Consistent marginals for a spin-1 Heisenberg strip with two sites and one pentagon per cell

Each cell n ∈ ℤ has spins aₙ and bₙ of length 1 (ħ = 1), and

H = Σₙ [2 aₙ·bₙ + aₙ·aₙ₊₁ + bₙ·bₙ₊₂].

Bound the ground-state energy per cell, e, by requiring a cluster's density matrix to look translation invariant.

Gaps and percentages come from the printed, rounded numbers, unless stated otherwise.

On the consecutive sites b₁, a₂, b₂, a₃, b₃ (written b₁…b₃), sharing each term equally among its copies gives

K = a₂·b₂ + a₃·b₃ + a₂·a₃ + b₁·b₃,

whose translates add up to H. The lowest sectors of K begin at −5.284 for total spin 0 (6 multiplets), −5.8302 for 1 (15) and −4.405 for 2 (15). So e ≥ −5.831 (bounds are verified and rounded outwards). Averaged over translations, the true state has the same reduced density matrix (marginal) on b₁a₂b₂ and b₂a₃b₃, and minimizing ⟨K⟩ under that condition raises the bound to −5.019. To see what matters, each row below requires one more operator to have the same mean on all its copies in the cluster. Each was picked for its gain and simplicity, from up to 13 tried at that step.

operator | copies' means in the previous optimal density matrix | e ≥ | part of the full gain so far | lost if only this row is dropped (from unrounded values)
bₙ·aₙ₊₁ | −0.71, 0.91 | −5.286 | 67% | 20%
bₙ·bₙ₊₁ | −0.91, 0.31 | −5.082 | 92% | 30%
aₙ·bₙ | −1.91, −1.51 | −5.046 | 97% | 6%
{bₙ·aₙ₊₁, aₙ₊₁·bₙ₊₁} (anticommutator) | 0.09, −0.51 | −5.030 | 99% | 2%

The multipliers of these conditions add terms that cancel between translates. Rounded, they give the certificate

K′ = 0.8 a₂·b₂ + 1.2 a₃·b₃ + a₂·a₃ + b₁·b₃ − 0.6 b₁·a₂ + 0.6 b₂·a₃ − 0.2 b₁·b₂ + 0.2 b₂·b₃ + 0.05 {b₁·a₂, a₂·b₂} − 0.05 {b₂·a₃, a₃·b₃}.

The lowest sectors of K′ begin at −5.040 for total spin 0, −5.060 for 1 and −4.200 for 2. So e ≥ −5.060. The last row's −5.030 uses the multipliers before rounding, and the full −5.019 uses all the conditions, in separate certificates.

Matrix-product states of bond dimension χ give e ≤ −3.976 (χ = 2), −4.307 (χ = 4), −4.421 (χ = 8), −4.504 (χ = 16) and −4.518 (χ = 32). The best product state found has −3.137, so the correlation energy is about 1.381. The table's three lower bounds impose no condition, equal means for the terms of H, and equal marginals. The gap from the third to −4.518 is given relative to the correlation energy.

best cluster tried of each length | states | no condition | terms of H | marginals | gap | time
b₁…b₃ | 243 | −5.831 | −5.766 | −5.019 | 36% | 0.5 s
a₁…b₃ | 729 | −5.107 | −5.065 | −4.836 | 23% | 0.3 s
a₁…a₄ | 2187 | −5.305 | −5.046 | −4.808 | 21% | 0.7 s
a₁…b₄ | 6561 | −5.050 | −4.873 | −4.808 | 21% | 8 s

Hence −4.808 ≤ e ≤ −4.518. The lower bound comes from the marginals on a₁…a₄, by a separate certificate that is not printed. On a₁…b₄, operators outside H close 18% of the gap left at −4.873.

uncertified mean | optimum on 5 spins | on 8 | trial state
aₙ·bₙ | −1.388 | −1.325 | −1.782
aₙ·aₙ₊₁ | −0.877 | −0.810 | −0.377
bₙ·bₙ₊₂ | −1.366 | −1.347 | −0.577
bₙ·aₙ₊₁ | 0.131 | 0.184 | 0.288
bₙ·bₙ₊₁ | −0.094 | −0.063 | −0.271
{bₙ·aₙ₊₁, aₙ₊₁·bₙ₊₁} | −0.185 | −0.407 | −0.792

The optimum has entropy 2.72 bits on b₁…b₃ but 3.57 on b₁a₂b₂, a drop that no translation-invariant state can have. On a₁…b₄ the drop is 2.0 bits.

With coefficient g on O = aₙ·aₙ₊₁ + bₙ·bₙ₊₂, equal marginals within a₁…a₄ and freshly optimized trial states with χ ≤ 16 give:

g | e ≥ | e ≤ | product state | gap | ⟨O⟩ at the optimum | in the trial state
0.25 | −4.056 | −4.038 | −2.281 | 1.0% | −0.422 | −0.293
0.5 | −4.204 | −4.141 | −2.562 | 4.0% | −0.772 | −0.530
1 | −4.808 | −4.504 | −3.137 | 22% | −2.158 | −0.895
1.5 | −5.905 | −5.141 | −3.847 | 59% | −2.219 | −1.636
2 | −7.242 | −6.102 | −4.678 | 80% | −3.390 | −2.186